Is there a complete gap above band 1 of a hexagonal lattice with plane group p3m1?

An atom in the infinite continuum has H = −∇² + V with

V = −0.3 [cos x + cos y + cos(x − y)] − 0.4 [sin x − sin y − sin(x − y)] + 0.3 [cos(2x − y) + cos(x − 2y) + cos(x + y)] + 0.3 [sin 2x − sin 2y − sin(2x − 2y)].

The coordinates are the phases bᵢ·r of the cell's reciprocal basis, so ∇² = ∂x² + ∂x∂y + ∂y², with energies in units of ħ²b₁²/2m. Reciprocal vectors G = (h, j) have integer entries, and |G|² = h² + hj + j². Bound Δ = min E₂(k) − max E₁(k), over the whole Brillouin zone of the primitive cell.

Bounds are rounded outwards (lower ones down, upper ones up), and squared distances are rounded up. Percentages and bounds on Δ come from the printed numbers, unless marked “before rounding” or “by slope”.

Term by term V ≥ −(0.3×3 + 0.4×3 + 0.3×3 + 0.3×3) = −3.9, and subdividing the cell proves V ≥ v = −1.03. Treated as separate oscillators (uncertified), the wells give Δ ≈ 0.30.

well at (in units of π) | per primitive cell | V | curvatures κ | quanta √(2κ) | lowest level
(0.56, 0.28) | 3 | −1.03 | 1.08, 2.52 | 1.47, 2.24 | 0.83
(2/3, 4/3) | 1 | −0.47 | 0.504, 0.504 | 1.00, 1.00 | 0.53

Symmetry and time reversal leave 1/12 of the zone, a triangle with corners Γ = (0, 0), M = (1/2, 0) and K = (1/3, 1/3), where |k|² ≤ 1/3. Plane waves up to a cutoff give upper bounds. On the rest H(k) ≥ d(G) = (|G| − |k|max)² − 1.03. If every d exceeds 0.7, subtracting Σ V|G⟩⟨G|V/(d − 0.7) over them (Schur) gives a lower matrix, whose levels below 0.7 are lower bounds at every k. Where a coarse search puts the edges, the two matrices give:

G² up to | waves | least d | E₁ at K | E₂ at K
3 | 13 | (√4 − 0.577)² − 1.03 ≈ 1.0 | [−0.202, 0.010] | [−0.175, 0.118]
4 | 19 | (√7 − 0.577)² − 1.03 ≈ 3.2 | [−0.024, 0.003] | [0.096, 0.109]
13 | 55 | (√16 − 0.577)² − 1.03 ≈ 10.7 | [−0.010303, −0.010266] | [0.102757, 0.102786]
27 | 97 | (√28 − 0.577)² − 1.03 ≈ 21.2 | [−0.010295, −0.010294] | [0.102763, 0.102764]

With 97 waves, the symmetry points and corners show that Δ ≤ 0.103 + 0.011 = 0.114:

k | levels for V = 0 | E₁ | E₂
Γ | 0, 1 (×6) | [−0.205, −0.204] | [0.644, 0.645]
M | 1/4 (×2) | [−0.054, −0.053] | [0.125, 0.126]
K | 1/3 (×3) | [−0.011, −0.010] | [0.102, 0.103]

In between, use that H(k) − |k|² is affine in k. Cut the domain into six cells and freeze the lowest state of each centre. Its energy is at least E₁ and convex in k, so the corners prove E₁ ≤ 0.018:

corners | top Ritz value there
Γ, M, (1/6, 1/6) | −0.190, 0.011, −0.134
(1/6, 1/6), (1/3, 1/12), (1/4, 1/4) | −0.132, −0.087, −0.056
(1/4, 1/4), (1/3, 1/12), (1/3, 5/24) | −0.058, −0.087, −0.038
(1/4, 1/4), (1/3, 5/24), K | −0.051, −0.039, 0.014
(1/3, 1/12), (5/12, 1/6), K | −0.067, −0.029, 0.018
(1/3, 1/12), M, (5/12, 1/6) | −0.071, −0.044, −0.028

For E₂, cut the domain afresh, and in each cell add to the lower matrix a large multiple of the projector on the centre's lowest state. That has rank one, so the least eigenvalue μ is still at most E₂. For any point c, μ − |k − c|² is concave in k, so its least value at the corners bounds the whole cell. With rounded entries this gives E₂ ≥ 0.078:

corners | μ there | c | squared distance to c | least difference
Γ, (1/4, 0), (1/6, 1/6) | 0.641, 0.328, 0.294 | (1/6, 1/6) | 0.084, 0.021, 0 | 0.294
(1/6, 1/6), (1/3, 1/12), (1/4, 1/4) | 0.293, 0.189, 0.160 | (1/4, 1/4) | 0.021, 0.021, 0 | 0.160
(1/4, 0), M, (1/6, 1/6) | 0.326, 0.082, 0.292 | M | 0.063, 0, 0.084 | 0.082
(1/4, 1/4), (1/3, 1/12), K | 0.160, 0.188, 0.078 | K | 0.021, 0.063, 0 | 0.078
(1/3, 1/12), (5/12, 1/6), K | 0.174, 0.114, 0.082 | K | 0.063, 0.021, 0 | 0.082
(1/3, 1/12), M, (5/12, 1/6) | 0.174, 0.118, 0.114 | (0.45, 0.1) | 0.016, 0.008, 0.004 | 0.110

Conversely, E₁ ≥ −0.01029446 at K and E₂ ≤ 0.10276387 there too, so Δ ≤ 0.11305833. The slack is the distance to that, as a share of its size. Now bisect the worst cell repeatedly, each half keeping its parent's bound if that is better. Here the corner values and distances aren't rounded. For comparison, the last column uses only that √(E + 1.03) has slope at most 1 in k, with at least as many cells.

cells | max E₁ ≤ | min E₂ ≥ | Δ ≥ | slack | time | Δ ≥, by slope
1 + 1 | 0.068 | 0.050 | −0.018 | 116% | 13 ms | −1.109
6 + 6 | 0.018 | 0.078 | 0.060 | 47% | 0.1 s | −0.380
24 + 24 | −0.01006 | 0.10258 | 0.11264 | 0.37% | 0.4 s | −0.056
100 + 100 | −0.01029429 | 0.10276373 | 0.11305802 | 0.00027% | 2.8 s | 0.058

So 0.11305802 ≤ Δ ≤ 0.11305833, and the gap is complete. Before rounding, the cutoff's uncertainty in the two levels behind the upper bound makes up nearly all of this interval. Discarding the cells whose bounds rule them out puts the maximum within 0.00057 of K and the minimum within 0.00029 of K, up to symmetry. The oscillator estimate is about 2.7 times the gap.

The same proof at other depths gives:

V scaled by | max E₁ | min E₂ | Δ
0.25 | [0.254, 0.256] | [0.269, 0.270] | [0.013, 0.016]
0.5 | [0.170, 0.171] | [0.225, 0.226] | [0.054, 0.056]
0.75 | [0.082, 0.083] | [0.165, 0.166] | [0.082, 0.084]
1 | [−0.01029446, −0.01029429] | [0.10276373, 0.10276387] | [0.11305802, 0.11305833]